Temple's bound for the bare nuclei of PH₅ with one electron, PH₅¹⁹⁺

Nucleus 1 (charge 15) is at (0,0,0); nuclei 2–4 (charge 1) are at height z = 0, 2.7 from the z axis, at azimuths 0°, 120° and 240°; nucleus 5 (charge 1) is at (0,0,2.8); nucleus 6 (charge 1) is at (0,0,−2.8). They are held fixed. An electron in ℝ³, at distances r₁, …, r₆ from them, has H = −½Δ − 15/r₁ − 1/r₂ − … − 1/r₆ in atomic units. We enclose its ground energy E from a trial function's mean ⟨H⟩ and variance σ².

Bounds are rounded outwards (lower ones down, upper ones up), and gaps come from the printed numbers. Each basis's ⟨H⟩ and Eckart's numerator are rounded up, and ρ and Eckart's denominator down.

The point group D₃h makes the sites within {2–4} and {5,6} equivalent. The distances, which the sums use unrounded, are
site | to 1 | to 2 | to 3 | to 4 | to 5 | to 6 | others' charge/distance, summed | ⟨H⟩ in its 1s orbital
1 | 0 | 2.7 | 2.7 | 2.7 | 2.8 | 2.8 | 1.83 | −114
2 | 2.7 | 0 | 4.68 | 4.68 | 3.89 | 3.89 | 6.50 | −6.90
5 | 2.8 | 3.89 | 3.89 | 3.89 | 0 | 5.6 | 6.31 | −6.73

The ground state has no node, so the group leaves it unchanged, and all trial functions below are invariant too. If ρ is at most the next level of that symmetry, then ⟨(H−E)(H−ρ)⟩ ≥ 0, so E ≥ ⟨H⟩ − σ²/(ρ − ⟨H⟩) once ⟨H⟩ < ρ. Birman–Schwinger with N Sturmian shells on each of the 6 sites and a bounded tail certifies these floors under the first three such levels:
N | lowest | second | third | time
2 | −139 | −42.1 | −26.9 | 20 ms
4 | −129 | −36.2 | −18.1 | 10 ms
6 | −124 | −33.8 | −16.4 | 20 ms
8 | −121 | −32.5 | −15.6 | 50 ms
12 | −119 | −31.2 | −15.0 | 0.2 s
19 | −116.3 | −30.60 | −14.64 | 4.4 s
So take ρ = −30.6.

As a first trial function u, add up
3e^(−25r₁²) + 10e^(−120r₁²) + 7e^(−800r₁²).
With T = −½Δ and V = T − H, normalized u has ⟨T⟩ = 111.9, ⟨V⟩ = 225.2, ‖Tu‖² = 46730, 2⟨Tu,Vu⟩ = 119033 and ⟨V²⟩ = 96353. So ⟨H⟩ is in [−113.4, −113.3] and σ² = ‖Hu‖² − ⟨H⟩² ≈ 46730 − 119033 + 96353 − 12843, from unrounded integrals, is at most 11207, which gives E ≥ −113.4 − 11207/82.7 ≥ −249.

Now give each site Gaussians with exponents 6×2.5ʲ, j = 0–31 for s, 1–10 for p, 1–6 for d and 2–4 for f, and keep their combinations of that symmetry; the interval integrals take 2.7 s. Temple uses the Ritz vector, and Lehmann's bound is Temple's maximized over the basis, which grows in j or in angular momentum, whichever gives the smaller σ². The split is the percentage of σ² within 0.008 of a site, from 0.008 to 0.08, and beyond 0.08 (uncertified).
basis | size | ⟨H⟩ | σ² ≤ | split | Temple | Lehmann | its gap/(−E)
s, j≤3 | 12 | −105.2 | 13068 | 41/52/7 | −281 | −122 | 15%
s, j≤6 | 21 | −114.07 | 8891 | 88/12/<1 | −220.6 | −121.4 | 6.4%
s, j≤10 | 33 | −114.32 | 1749 | 100/<1/<1 | −135.3 | −119.8 | 4.8%
s, j≤15 | 48 | −114.32 | 183 | 100/<1/<1 | −116.6 | −116.0 | 1.5%
s, j≤20 | 63 | −114.325 | 18.7 | 99/<1/1 | −114.55 | −114.54 | 0.19%
s, j≤25 | 78 | −114.3251 | 2.02 | 93/1/6 | −114.350 | −114.349 | 0.021%
s, j≤31 | 96 | −114.32518 | 0.260 | 47/8/45 | −114.3283 | −114.3283 | 0.0027%
sp, j≤31 | 116 | −114.32518 | 0.260 | 47/8/45 | −114.3283 | −114.3283 | 0.0027%
spd, j≤31 | 140 | −114.32518 | 0.260 | 47/8/45 | −114.3283 | −114.3283 | 0.0027%
spdf, j≤31 | 155 | −114.32518 | 0.260 | 47/8/45 | −114.3283 | −114.3283 | 0.0027%
In the last row Temple's bound is 0.260/83.7 ≈ 0.0031 under ⟨H⟩, and beats the Sturmian floor −116.3.

Raising the top exponent from 5.6×10⁶ to 5.5×10⁸ divides σ² by 9.8 and lifts Temple's bound by 2.1, while the unrounded ⟨H⟩ moves by 1×10⁻⁶. In the row s, j≤3, Lehmann's vector cuts Temple's error, measured from −114.32518, 22-fold although only 15% of it is the wanted state; 85% is the last row's second Ritz state, at −29.7.

Leaving out some of the 155 functions moves the two unrounded bounds as follows:
left out | ⟨H⟩ rises by | Lehmann falls by
j>10 | 0.0012 | 5.5
exponents up to 15 | 0.37 | 0.11
p | <10⁻⁸ | <10⁻⁸
d | <10⁻⁸ | <10⁻⁸
f | <10⁻⁸ | <10⁻⁸
those on {1} | 112 | no bound is left
those on {2–4} | <10⁻⁸ | <10⁻⁸
those on {5,6} | <10⁻⁸ | <10⁻⁸

With ρ = −42.1 from N = 2, Temple's last gap would be 0.0036 in place of 0.0031. Lehmann's method with two levels under ρ = −14.7 gives E ≥ −114.3278. Its floor for the second level of this symmetry, with the second Ritz value, puts that level in [−30.03, −29.67], which is [84.29, 84.66] above E. By Eckart's inequality, at most (⟨H⟩ − E)/(ρ − E) ≤ 0.0027/83.7 ≤ 3.3×10⁻⁵ of the last Ritz vector's squared norm lies outside the true state. Altogether −114.3278 ≤ E ≤ −114.32518.